N-representability conditions along a potential curve: starting from 4 electrons in 6 orbitals of the molecule [BeH][AlH2]

We compare three geometries.
A. The molecule AlBeH₃ (SMILES [BeH][AlH2]). Its heavy atoms lie in the xy plane. Bond lengths in Å: Be–Al 2.29; Be–H3 1.31.
B. The molecule AlBeH₃, with its Be–H3 bond stretched from 1.31 to 2.15 Å. Its heavy atoms lie in the xy plane. Bond lengths in Å: Be–Al 2.29.
C. The molecule AlBeH₃, with its Be–H3 bond stretched from 1.31 to 3.15 Å. Its heavy atoms lie in the xy plane. Bond lengths in Å: Be–Al 2.29.

We keep 4 electrons in 6 localized RHF/cc-pVDZ orbitals, and freeze the other 16. Filled in the mean field: 1 = σ(Be–Al), 2 = σ(Be–H3). Empty: 3 = p(Be), 4 = pz(Be), 5 = σ*(Be–H3), 6 = σ*(Be–Al).

H = Σ h_pq E_pq + ½ Σ (pq|rs)(E_pq E_rs − δ_qr E_ps), where E_pq = a_p†a_q + b_p†b_q, and a and b annihilate up and down electrons. Our bounds are for this finite model, defined by these rounded integrals, with h_pq = h_qp, (pq|rs) = (qp|rs) = (rs|pq) and all others zero. Repulsion integrals under 15 were replaced by their mean field. All energies are in millihartree. H leaves out the nuclear repulsion and the frozen electrons' energy, which change with the geometry, so only the gaps can be compared between geometries. Each integral is given at A/B/C.
h11 = −1319/−1275/−1239, h22 = −1515/−1193/−988, h33 = −1112/−1018/−964, h44 = −1108/−1013/−958, h55 = −851/−987/−944, h66 = −777/−724/−685, h12 = −35/−27/11, h15 = −13/−7/8, h16 = −120/−87/−66, h25 = 44/−23/−39, h26 = 18/23/−11, h35 = 24/17/11, h36 = −9/25/23, h56 = −108/−95/−92
(11|11) = 435/433/426, (11|22) = 234/198/170, (11|33) = 309/317/323, (11|44) = 310/317/323, (11|55) = 258/241/236, (11|66) = 372/365/356, (22|22) = 571/444/374, (22|33) = 333/264/210, (22|44) = 336/265/211, (22|55) = 522/426/342, (22|66) = 233/188/156, (33|33) = 379/378/378, (33|44) = 338/338/338, (33|55) = 336/308/289, (33|66) = 290/285/278, (44|44) = 379/379/379, (44|55) = 338/309/290, (44|66) = 291/286/279, (55|55) = 517/446/379, (55|66) = 250/226/209, (66|66) = 349/341/333
(13|13) = 31/37/43, (14|14) = 30/36/41, (15|15) = 0/0/17, (16|16) = 69/66/63, (23|23) = 29/17/0, (24|24) = 29/18/0, (25|25) = 121/124/123, (34|34) = 21/20/20, (35|35) = 31/27/24, (36|36) = 22/23/23, (45|45) = 32/28/24, (46|46) = 22/23/24
(11|12) = 0/0/−23, (11|15) = −38/−37/−40, (11|16) = 18/20/22, (11|25) = 31/49/60, (11|26) = 0/0/19, (22|15) = 26/22/16, (22|16) = 51/33/22, (22|25) = −105/−76/−82, (22|26) = −18/−23/−27, (22|36) = 16/0/0, (22|56) = −18/0/0, (33|16) = 66/65/65, (33|25) = 32/62/75, (44|16) = 67/66/65, (44|25) = 32/62/75, (55|12) = 0/0/16, (55|15) = 20/20/19, (55|16) = 55/47/43, (55|25) = −107/−47/0, (55|26) = 0/−18/−19, (55|56) = −18/−18/0, (66|12) = 0/0/−18, (66|15) = −26/−25/−27, (66|16) = 16/0/0, (66|25) = 28/45/50, (66|26) = 0/0/19
(13|23) = 17/15/0, (13|35) = 18/18/16, (13|36) = 24/26/29, (14|24) = 17/15/0, (14|45) = 19/18/16, (14|46) = 24/27/30, (16|25) = 0/0/15, (23|35) = 27/21/16, (24|45) = 28/21/16

We want one set of conditions that bounds the energy E of the lowest singlet well at all three geometries. Which are needed where? The variational 2-RDM (two-electron reduced density matrix) lower bound, or bootstrap, is a semidefinite program. Its unknowns are the one- and two-body moments (expectation values), and it minimizes ⟨H⟩ under conditions that the true state meets. The moments that it finds, the minimizer, need not be those of any state. They can be taken real, and averaged over spin rotations and the changes of orbitals' signs that leave H unchanged. We start with the sum rules ⟨N⟩ = 4, ⟨E_pq N⟩ = 4⟨E_pq⟩ and ⟨S²⟩ = 0, and with ⟨O†O⟩ ≥ 0 for every O that removes two electrons (the P condition), adds two (Q) or moves one (G). At each step we try further conditions, going on to larger ones, up to a limit, if none gains much. We shortlist them by their results, and from that list keep the cheapest that lowers the largest gap at least half as much as the best.

For orbital 1, say, α1 = a1†a1, β1 = b1†b1, α1′ = 1 − α1, n1 = E11, m1 = 2 − n1, S1 is its spin, and z1, s1 and d1 project on zero, single and double occupation. Numbers are computed in floating point unless they are called proved. Proved bounds are rounded outwards. Unproved energies and gains can be off by 1 in their last digit, as we round them so that they add up. Working uses the printed numbers, an expectation value given without working uses the unrounded moments, and a 0 may be a small number rounded.

The upper bounds come from trial states. Their main configurations are given as the number of electrons in each orbital, with their weights rounded down.
At A, the lowest singlet eigenvector is at −3747.157, with 220000 97.9%, 200020 0.76%, 020002 0.48%, 112000 0.14%, 022000 0.13%, 110200 0.13%.
At B, the lowest singlet eigenvector is at −3304.398, with 220000 93.5%, 200020 4.4%, 020002 0.42%, 200011 0.22%, 022000 0.20%, 112000 0.18%.
At C, the lowest singlet eigenvector is at −3038.255, with 220000 77.7%, 200020 14.8%, 210010 3.2%, 200011 1.0%, 210001 0.65%, 211000 0.58%.

Step 1. P, Q and G leave gaps of 1.214, 1.603 and 2.844.

We look at A. We show a few of the moments, rounded, in units of 10⁻⁴. We mostly pick ones that differ a lot from the trial state's, or that a test below depends on.
moment | meaning | trial state | minimizer
m1m2 | holes in σ(Be–Al) times holes in σ(Be–H3) | 35 | 331
m1n5 | holes in σ(Be–Al) times electrons in σ*(Be–H3) | 8 | 205
m2n5 | holes in σ(Be–H3) times electrons in σ*(Be–H3) | 317 | 355
m2n6 | holes in σ(Be–H3) times electrons in σ*(Be–Al) | 7 | 111
n4n5 | electrons in pz(Be) times electrons in σ*(Be–H3) | 2 | 100
E21 | an electron from σ(Be–Al) to σ(Be–H3) | −52 | 1
E52² | a pair from σ(Be–H3) to σ*(Be–H3) | −1748 | −1820
Against the trial state, the minimizer changes the terms of H that move no electrons by +2.49. Among the others, it saves most on moving a pair from σ(Be–H3) to σ*(Be–H3) (−0.88), then an electron from σ(Be–Al) to σ(Be–H3) (−0.58), then a pair from σ(Be–Al) to σ*(Be–Al) (−0.45).
With K = n3 + n4 + n5 + n6 electrons excited, ⟨K(K − 1)⟩/⟨K⟩ would be 1 for double excitations alone. It is 1.02 in the trial state and 2.28 in the minimizer, whose excitations come in larger bunches.

To find the numbered tests, we scan thousands of simple inequalities at the minimizer, and pick a few that it breaks, favouring short ones with a large estimated gain. For contrast, we sometimes add one that it meets.

(1) An odd number of electrons in σ(Be–Al), σ(Be–H3) and σ*(Be–H3) leaves a net spin. With Y = m1 − m2 + n5 − 1 and T = S1 + S2 + S5, Y + 2Tz is odd, so its square is at least 1, and averaging over rotations gives 3Y² + 4T² ≥ 3.
⟨Y²⟩ = ⟨1 − m1 + 3 m2 − n5 + 2 z1 + 2 z2 + 2 d5 − 2 m1m2 + 2 m1n5 − 2 m2n5⟩ = 10000 − 232 + 3(238) − 179 + 2(99) + 2(107) + 2(85) − 2(331) + 2(205) − 2(355) = 9923
⟨T²⟩ = ⟨¾ s1 + ¾ s2 + ¾ s5 + 2 S1·S2 + 2 S1·S5 + 2 S2·S5⟩ = ¾(35) + ¾(24) + ¾(9) + 2(−15) + 2(−6) + 2(0) = 9
⟨3Y² + 4T² − 3⟩ = 3(9923) + 4(9) − 30000 = −195, which is impossible. The trial state gives 396. Mixing in 195/591 ≈ 33% of the trial state would repair it, so alone it can close at most that much of the gap.

We look at B.
moment | meaning | trial state | minimizer
z1 | σ(Be–Al) empty | 88 | 114
m1m2 | holes in σ(Be–Al) times holes in σ(Be–H3) | 77 | 442
m1n5 | holes in σ(Be–Al) times electrons in σ*(Be–H3) | 41 | 282
E51 | an electron from σ(Be–Al) to σ*(Be–H3) | 216 | 259
E61² | a pair from σ(Be–Al) to σ*(Be–Al) | −1318 | −1448
Against the trial state, the minimizer changes the terms of H that move no electrons by +3.93. Among the others, it saves most on moving a pair from σ(Be–Al) to σ*(Be–Al) (−0.86), then an electron from σ(Be–Al) to σ*(Be–H3) (−0.67), then an electron from σ(Be–H3) to σ*(Be–H3) (−0.52).
⟨K(K − 1)⟩/⟨K⟩ is 1.51, against 1.03 in the trial state.

Erdahl's T2 condition is ⟨O†O + OO†⟩ ≥ 0 for any sum O of products of a creator followed by two annihilators. The three-body terms cancel.
(2) This tests the amplitude for moving an electron from σ(Be–Al) to σ*(Be–H3) with the T2 operators u = b1†a1a2 and v = b1†a2a5, writing (u,v) for ⟨u†v + vu†⟩.
(u,u) = ⟨α1β1′α2 + α1′β1α2′⟩ = ⟨½ m1 − z1 + ⅔ S1·S2⟩ = ½(287) − 114 + ⅔(−25) ≈ 12.8
(v,v) = ⟨β1′α2α5 + β1α2′α5′⟩ = ⟨½ m2 − ¼ m1m2 + ¼ m1n5 − ¼ m2n5 + ⅓ S1·S2 + ⅓ S1·S5 + ⅓ S2·S5⟩ = ½(1122) − ¼(442) + ¼(282) − ¼(1967) + ⅓(−25) + ⅓(−19) + ⅓(−8) ≈ 11.9
(u,v) = ⟨−a5†a1β1′ + a5†a1α2′⟩ = ⟨−½ E51m1 + ⅙ E51m2 + ⅙ E52E21⟩ = −½(−21) + ⅙(99) + ⅙(34) ≈ 33
For O = u − v, (O,O) = 12.8 + 11.9 − 2(33) ≈ −41, which is impossible. The trial state gives 14.4.

We look at C. The unit is now 10⁻⁵.
moment | meaning | trial state | minimizer
d4 | pz(Be) doubly occupied | 384 | 631
n3 | electrons in p(Be) | 1798 | 2769
m1m2 | holes in σ(Be–Al) times holes in σ(Be–H3) | 1363 | 4927
S2·S4 | spin correlation of σ(Be–H3) and pz(Be) | 0 | −152
E52 | an electron from σ(Be–H3) to σ*(Be–H3) | 11391 | 10283
Against the trial state, the minimizer changes the terms of H that move no electrons by +6.14. Among the others, it saves most on moving an electron from σ(Be–H3) to σ*(Be–H3) (−1.50), then an electron from σ(Be–Al) to σ*(Be–Al) (−1.19), then a pair from σ(Be–Al) to σ*(Be–Al) (−0.90).
⟨K(K − 1)⟩/⟨K⟩ is 1.08, against 0.94 in the trial state.

(3) Let T = S2 + S3 + S4, the spin of σ(Be–H3), p(Be) and pz(Be), and X = s2 − s3 − s4. If just 2 is singly occupied, X = 1 and a spin is left over, so T² ≥ ¾. Otherwise X ≤ 0. So T² ≥ ¾X.
⟨T² − ¾X⟩ = ⟨(3/2) s3 + (3/2) s4 + 2 S2·S3 + 2 S2·S4 + 2 S3·S4⟩ = (3/2)(1290) + (3/2)(83) + 2(−844) + 2(−152) + 2(17) = 101.5, so it holds. The trial state gives 468.

(4) The spin of pz(Be) can't pair fully with σ(Be–Al) and σ(Be–H3) at once. They have spin j ≤ 1, and its product with a spin ½ is at least −(j + 1)/2. So S4·(S1 + S2) ≥ −s4.
⟨s4 + S1·S4 + S2·S4⟩ = 83 + (−19) + (−152) = −88, which is impossible. The trial state gives 0.

(5) W = S2·S4 − S4·S6 vanishes unless pz(Be) has an unpaired electron. If only orbital 2 has one too, W ≥ −¾, and if only 6 has, W ≥ −¼. If both have, W is 0 in the quartet and ±½√3 in the doublets. So, rounding down, W ≥ −⅞ s4.
⟨⅞ s4 + S2·S4 − S4·S6⟩ = ⅞(83) + (−152) − 71 ≈ −150, which is impossible. The trial state gives 0.

T1 is like T2, but for products of three annihilators. T2′ extends T2 by letting each of its two squares add its own single annihilators, on any of the same orbitals, to O. Braces limit O to some orbitals. Three sets in braces give the orbitals for each of O's three factors. Doublet or quartet limits O to that spin. We can ask that a few orbitals have a positive reduced density matrix, with only the electron numbers and spins that the other orbitals can complete. Its higher moments are new unknowns, shared with any other condition on those orbitals.
A condition's cost is its number of Lagrange multipliers: one for an equation or inequality, and r(r + 1)/2 for each spin block with r rows, which makes 2034 for P, Q and G. Its gain is the rise in the bound when we add it and solve again.
To search for good orbitals for a type of condition, we estimate the gains of many choices at one geometry, solve with up to three of the most promising, and list the best at that geometry. Other candidates may just take the orbitals of a numbered test. In all we solve with 19 conditions, and list 12.
condition | cost | gain at A | gain at B | gain at C | largest gap
(1) alone | 1 | 0.033 | 0.000 | 0.000 | 2.844
(4) alone | 1 | 0.002 | 0.010 | 0.028 | 2.816
(2) with any coefficients | 3 | 0.179 | 0.195 | 0.040 | 2.804
T1 on {2,5,6} | 37 | 0.000 | 0.024 | 0.154 | 2.690
(4) for every choice of orbitals | 60 | 0.007 | 0.014 | 0.028 | 2.816
T2′ on {1,2,6}†{2}{6} | 84 | 0.000 | 0.000 | 0.117 | 2.727
density matrix of {1,2,5} | 91 | 0.942 | 0.897 | 0.557 | 2.287
density matrix of {2,4,6} | 91 | 0.002 | 0.006 | 0.049 | 2.795
doublet T1 on {2,5}{5,6}{1,2,6} | 120 | 0.000 | 0.081 | 0.247 | 2.597
density matrices of {1,2,5}, {1,2,6} and {2,5,6} | 273 | 1.006 | 1.184 | 1.235 | 1.609
density matrices of {1,2,5}, {1,2,6} and {2,3,6} | 273 | 0.983 | 1.139 | 1.043 | 1.801
doublet T1 on {1,2,5}{1,2,5}{3,4,6} | 378 | 0.261 | 0.070 | 0.077 | 2.767
We keep the density matrices of {1,2,5}, {1,2,6} and {2,5,6}, and the gaps become 0.208, 0.419 and 1.609.

Step 2. The largest gap is at C. The unit is now 10⁻⁴.
moment | meaning | trial state | minimizer
d4 | pz(Be) doubly occupied | 38 | 55
m2 | holes in σ(Be–H3) | 3795 | 3969
m1m2 | holes in σ(Be–Al) times holes in σ(Be–H3) | 136 | 298
S2·S3 | spin correlation of σ(Be–H3) and p(Be) | −44 | −79
E52 | an electron from σ(Be–H3) to σ*(Be–H3) | 1139 | 1054

(6) The spin of σ(Be–H3) can couple to pz(Be) only while that holds one electron, and S2·S4 is −¾ in a singlet and ¼ in a triplet. So S2·S4 ≥ −¾ s4.
⟨¾ s4 + S2·S4⟩ = ¾(7) + (−13) = −7.75, which is impossible. The trial state gives 0.

(7) This tests the amplitude for moving an electron from σ(Be–H3) to σ*(Be–H3) with the T2 operators u = b3†a2a3, v = b3†a3a5 and w = b6†a3a6.
(u,u) = ⟨α2α3β3′ + α2′α3′β3⟩ = ⟨½ n3 − d3 + ⅔ S2·S3⟩ = ½(253) − 61 + ⅔(−79) ≈ 12.8
(v,v) = ⟨α3β3′α5 + α3′β3α5′⟩ = ⟨½ n3 − d3 + ⅔ S3·S5⟩ = ½(253) − 61 + ⅔(−27) = 47.5
(w,w) = ⟨α3α6β6′ + α3′α6′β6⟩ = ⟨½ n6 − d6 + ⅔ S3·S6⟩ = ½(334) − 51 + ⅔(5) ≈ 119
(u,v) = ⟨−a5†a2α3 + a5†a2β3⟩ = ⟨⅙ E52n3 + ⅓ E32E53⟩ = ⅙(−77) + ⅓(−71) = −36.5
(u,w) = ⟨a6†b3†b6a2⟩ = ⟨⅙ E32n6 + ⅓ E62E36⟩ = ⅙(29) + ⅓(22) ≈ 12.2
(v,w) = ⟨−a5†b6†b3a6⟩ = ⟨−⅙ E53n6 − ⅓ E63E56⟩ = −⅙(−22) − ⅓(−37) = 16
For O = 5u + 3v − w, (O,O) = 25(12.8) + 9(47.5) + 119 + 30(−36.5) − 10(12.2) − 6(16) = −446.5, which is impossible. The trial state gives 85.

We solve with 16 conditions, and list 8.
condition | cost | gain at A | gain at B | gain at C | largest gap
(6) alone | 1 | 0.000 | 0.002 | 0.025 | 1.584
(7) with any coefficients | 6 | 0.000 | 0.005 | 0.041 | 1.568
density matrix of {2,4} | 15 | 0.000 | 0.002 | 0.025 | 1.584
T2 on {3,6}†{3}{2,5,6} | 99 | 0.002 | 0.007 | 0.043 | 1.566
T2 on {6}†{1,6}{1,2,3,5} | 148 | 0.000 | 0.000 | 0.108 | 1.501
quartet T2 on {1,2,5,6} | 300 | 0.046 | 0.099 | 0.665 | 0.944
doublet T1 on {2,5}{3,5,6}{1,2,3,5} | 378 | 0.001 | 0.007 | 0.041 | 1.568
T2′ on {1,3,5,6}†{2}{3,6} | 387 | 0.000 | 0.004 | 0.052 | 1.557
We keep quartet T2 on {1,2,5,6}, and the gaps become 0.162, 0.320 and 0.944.

Step 3. The largest gap is at C.
moment | meaning | trial state | minimizer
d4 | pz(Be) doubly occupied | 38 | 48
n3 | electrons in p(Be) | 180 | 238
m2n3 | holes in σ(Be–H3) times electrons in p(Be) | 174 | 288
S2·S4 | spin correlation of σ(Be–H3) and pz(Be) | 0 | −4
E52 | an electron from σ(Be–H3) to σ*(Be–H3) | 1139 | 1088

(8) This tests the amplitude for moving an electron from σ(Be–H3) to σ*(Be–Al) with the T2 operators u = b4†a2a4 and v = b4†a4a6.
(u,u) = ⟨α2α4β4′ + α2′α4′β4⟩ = ⟨½ n4 − d4 + ⅔ S2·S4⟩ = ½(97) − 48 + ⅔(−4) ≈ −2.2, which is already impossible
(v,v) = ⟨α4β4′α6 + α4′β4α6′⟩ = ⟨½ n4 − d4 + ⅔ S4·S6⟩ = ½(97) − 48 + ⅔(1) ≈ 1.2
(u,v) = ⟨−a6†a2α4 + a6†a2β4⟩ = ⟨⅙ E62n4 + ⅓ E42E64⟩ = ⅙(26) + ⅓(−7) = 2
For O = 2u − v, (O,O) = 4(−2.2) + 1.2 − 4(2) = −15.6, which is impossible. The trial state gives 0.

We solve with 25 conditions, and list 10. From a long list like this one we also drop some at random, but never the best of all at that geometry.
condition | cost | gain at A | gain at B | gain at C | largest gap
(8) alone | 1 | 0.000 | 0.000 | 0.008 | 0.936
density matrix of {2,4,6} | 91 | 0.000 | 0.000 | 0.009 | 0.935
T1 on {2,3,5,6} | 220 | 0.000 | 0.000 | 0.008 | 0.936
T2 on {3,5}†{1,3}{1,2,5} | 308 | 0.000 | 0.001 | 0.009 | 0.935
T2′ on {3,5}†{1,2}{3,5} | 336 | 0.000 | 0.002 | 0.000 | 0.944
doublet T1 on {2,6}{1,2,5}{1,2,3,5} | 351 | 0.001 | 0.001 | 0.019 | 0.925
density matrix of {1,2,5,6} | 507 | 0.073 | 0.171 | 0.519 | 0.425
quartet T2 on {1,2,5,6}†{1,3,5,6}{2,3,5,6} | 820 | 0.034 | 0.115 | 0.240 | 0.704
T1 on {1,2,3,5,6} | 875 | 0.013 | 0.008 | 0.071 | 0.873
quartet T2 on {1,2,3,5,6} | 1275 | 0.038 | 0.162 | 0.404 | 0.540
We keep the density matrix of {1,2,5,6}, and the gaps become 0.089, 0.149 and 0.425.

Step 4. The largest gap is at C. The unit is now 10⁻⁵.
moment | meaning | trial state | minimizer
d4 | pz(Be) doubly occupied | 384 | 441
n3 | electrons in p(Be) | 1798 | 2086
m2n3 | holes in σ(Be–H3) times electrons in p(Be) | 1736 | 2348
S3·S4 | spin correlation of p(Be) and pz(Be) | 0 | 10
E52 | an electron from σ(Be–H3) to σ*(Be–H3) | 11391 | 11139

(9) W = S2·S4 − 3 S3·S4 vanishes unless pz(Be) has an unpaired electron. If only orbital 2 has one too, W ≥ −¾, and if only 3 has, W ≥ −¾. If both have, W is −½ in the quartet and ½ ± ½√13 in the doublets. So, rounding down, W ≥ −(11/8) s4.
⟨(11/8) s4 + S2·S4 − 3 S3·S4⟩ = (11/8)(4) + (−15) − 3(10) = −39.5, which is impossible. The trial state gives 0.

(10) This tests the spins and occupations of p(Be) and pz(Be) with the T2 operators u = b4†b3a4, v = α4a3 and w = β4a3.
(u,u) = ⟨β3α4β4′ + β3′α4′β4⟩ = ⟨½ n4 − d4 − ⅔ S3·S4⟩ = ½(886) − 441 − ⅔(10) ≈ −4.7, which is already impossible
(v,v) = ⟨α3α4 + α3′α4⟩ = ⟨½ n4⟩ = ½(886) = 443
(w,w) = ⟨α3β4 + α3′β4⟩ = ⟨½ n4⟩ = ½(886) = 443
(u,v) = ⟨−a3†b4†b3a4⟩ = ⟨⅔ S3·S4⟩ = ⅔(10) ≈ 6.7
(u,w) = ⟨a3†b4†b3a4⟩ = ⟨−⅔ S3·S4⟩ = −⅔(10) ≈ −6.7
(v,w) = ⟨α4β4⟩ = ⟨d4⟩ = 441
For O = 2u − v + w, (O,O) = 4(−4.7) + 443 + 443 − 4(6.7) + 4(−6.7) − 2(441) ≈ −68, which is impossible. The trial state gives 0.

We solve with 13 conditions, and list 8.
condition | cost | gain at A | gain at B | gain at C | largest gap
(9) alone | 1 | 0.000 | 0.000 | 0.004 | 0.421
density matrix of {3,4} | 15 | 0.000 | 0.001 | 0.005 | 0.420
(9) for every choice of orbitals | 120 | 0.000 | 0.001 | 0.004 | 0.421
density matrices of {1,3,4}, {2,3,4} and {3,4,6} | 273 | 0.004 | 0.007 | 0.009 | 0.416
quartet T2 on {1,2,3,5} | 300 | 0.001 | 0.007 | 0.017 | 0.408
T1 on {2,3,4,5,6} | 875 | 0.012 | 0.017 | 0.002 | 0.423
T2′ on {3,5,6}†{1,2,5}{3,5,6} | 2191 | 0.006 | 0.011 | 0.014 | 0.411
doublet T1 | 2485 | 0.046 | 0.069 | 0.248 | 0.177
We keep doublet T1, and the gaps become 0.043, 0.080 and 0.177.

The non-parallelity error, the largest gap less the smallest, has gone from 1.630 to 0.134. For comparison, P, Q and G would leave 0.326, 0.588 and 1.272 with all of T1 at a cost of 2695, or 0.003, 0.007 and 0.026 with all of T2′ at a cost of 30201.

For the conditions that we kept, the Lagrange multipliers write H as a constant plus terms with nonnegative expectation values (a sum-of-squares certificate, too long to print). Rounding them and the trial states, checking in exact arithmetic and rounding the result outwards proves −3747.200 ≤ E(A) ≤ −3747.156, −3304.479 ≤ E(B) ≤ −3304.398 and −3038.433 ≤ E(C) ≤ −3038.254.
Evaluating the certificate in the trial state shows where the remaining gap at C is, rounded so as to add up: 0.035 in P, 0.036 in G, 0.004 in the density matrices of {1,2,5}, {1,2,6} and {2,5,6}, 0.022 in the density matrix of {1,2,5,6} and 0.080 in doublet T1. The other conditions have under 0.001 each.